Charge transfer with three strictly correlated electrons on 9 sites of a triangular lattice

A finite lattice model has three electrons, at most one per site. Along two unit vectors at 60°, the sites are A (0,0), B (1,0), C (1,1), D (4,0), E (5,0), F (3,1), G (4,1), H (5,1), J (6,1):

  A B     D E
     C   F G H J

The Coulomb pair energy 100/r is rounded to w = 100, 58, 50, 38, 33, 28, 25, 22, 20, 18, 15 at squared distances r² = 1, 3, 4, 7, 9, 13, 16, 21, 25, 31, 43. For 0 ≤ x ≤ 0.6 the mean occupations are ρ = A 0.3, B 0.4, C 0.4, D 0.3, E 0.2, F 0.3, G 0.6 − x, H x, J 0.5. A plan is a mixture of configurations (lists of occupied sites) with these means, and V(x) is the least mean repulsion of any plan.

The pair energies are
    B   C  D   E   F   G   H   J
A 100  58 25  20  28  22  18  15
B     100 33  25  38  28  22  18
C         38  28  50  33  25  20
D            100 100 100  58  38
E                 58 100 100  58
F                    100  50  33
G                        100  50
H                            100

Lower bounds. For a potential u on the sites, let c be the least of repulsion minus summed u over the 84 configurations. Averaging over a plan gives V(x) ≥ c + Σ u_i ρ_i(x), a line of slope u_H − u_G. Each u below is optimal at the stated x, and a configuration that attains c is in brackets.
1. At x = 0, u = (10, 24, 31, 65, 31, 65, 72, 21, 0) has c = 113 − 113 = 0 (ACG) and Σuρ = 113.4 − 51x, so V ≥ 113.4 − 51x.
2. At x = 0.6, u = (0, 14, 21, 19, 29, 16, 26, 68, 44) has c = 101 − 89 = 12 (ACH) and Σuρ = 67.9 + 42x, so V ≥ 79.9 + 42x.
3. Lines 1 and 2 cross at x ≈ 0.36, where u = (0, 14, 21, 24, 34, 21, 31, 24, 0) has c = 106 − 55 = 51 (ACE) and Σuρ = 52.9 − 7x, so V ≥ 103.9 − 7x.
4. Lines 1 and 3 cross at x ≈ 0.22, where u = (10, 24, 31, 34, 34, 31, 41, 24, 0) has c = 106 − 75 = 31 (ACE) and Σuρ = 75.9 − 17x, so V ≥ 106.9 − 17x.
5. Lines 2 and 3 cross at x ≈ 0.49, where u = (0, 14, 21, 19, 29, 16, 26, 24, 0) has c = 106 − 50 = 56 (ACE) and Σuρ = 45.9 − 2x, so V ≥ 101.9 − 2x.
6. Lines 1 and 4 cross at x ≈ 0.19, where u = (10, 24, 31, 65, 34, 62, 72, 24, 0) has c = 113 − 113 = 0 (ACG) and Σuρ = 113.1 − 48x, so V ≥ 113.1 − 48x.

Upper bounds. At both ends, and wherever the highest line changes, a plan attains it:
x = 0: 0.3 CGJ + 0.2 AEF + 0.2 BDG + 0.1 ACG + 0.1 BDJ + 0.1 BFJ costs 0.3·103 + 0.2·106 + 0.2·161 + 0.1·113 + 0.1·89 + 0.1·89 = 113.4.
Lines 1 and 6, x = 0.3/3 = 0.1: 0.3 CGJ + 0.2 AEF + 0.2 BDJ + 0.1 ACG + 0.1 BDG + 0.1 BFH costs 0.3·103 + 0.2·106 + 0.2·89 + 0.1·113 + 0.1·161 + 0.1·110 = 108.3.
Lines 6 and 4, x = 6.2/31 = 0.2: 0.3 CGJ + 0.2 AEF + 0.2 BDJ + 0.1 ACG + 0.1 BDH + 0.1 BFH costs 0.3·103 + 0.2·106 + 0.2·89 + 0.1·113 + 0.1·113 + 0.1·110 = 103.5.
Lines 4 and 3, x = 3/10 = 0.3: 0.3 CGJ + 0.2 BDJ + 0.1 ACE + 0.1 AEF + 0.1 AFH + 0.1 BDH + 0.1 BFH costs 0.3·103 + 0.2·89 + 0.1·106 + 0.1·106 + 0.1·96 + 0.1·113 + 0.1·110 = 101.8.
Lines 3 and 5, x = 2/5 = 0.4: 0.2 AFH + 0.2 BDJ + 0.2 CGJ + 0.1 ACE + 0.1 BDH + 0.1 BFH + 0.1 CEJ costs 0.2·96 + 0.2·89 + 0.2·103 + 0.1·106 + 0.1·113 + 0.1·110 + 0.1·106 = 101.1.
Lines 5 and 2, x = 22/44 = 0.5: 0.2 AFH + 0.2 BDJ + 0.2 CEJ + 0.1 ACH + 0.1 BDH + 0.1 BFH + 0.1 CGJ costs 0.2·96 + 0.2·89 + 0.2·106 + 0.1·101 + 0.1·113 + 0.1·110 + 0.1·103 = 100.9.
x = 0.6: 0.2 AFH + 0.2 BDJ + 0.2 CEJ + 0.1 ACH + 0.1 BDH + 0.1 BFH + 0.1 CHJ costs 0.2·96 + 0.2·89 + 0.2·106 + 0.1·101 + 0.1·113 + 0.1·110 + 0.1·145 = 105.1.
Mixing neighbouring plans attains it in between, so V is exact throughout. Its greatest sag below its end-to-end chord is 7.45, and relative to that the largest gap was 85% with 2 lines, 11% with 3, 6.0% with 4 and 3.7% with 5.

At a kink two potentials are optimal, so their difference stops a combination of counts n from fluctuating:
x | slope | in every optimal plan
0.1 | −51 → −48 | n(EH) − n(F) = 0
0.2 | −48 → −17 | n(DFG) = 1
0.3 | −17 → −7 | n(EHJ) = 1
0.4 | −7 → −2 | n(DEFG) = 1
0.5 | −2 → 42 | n(HJ) = 1
For any bias b between −2 and 42, V(x) − bx is least at x = 0.5.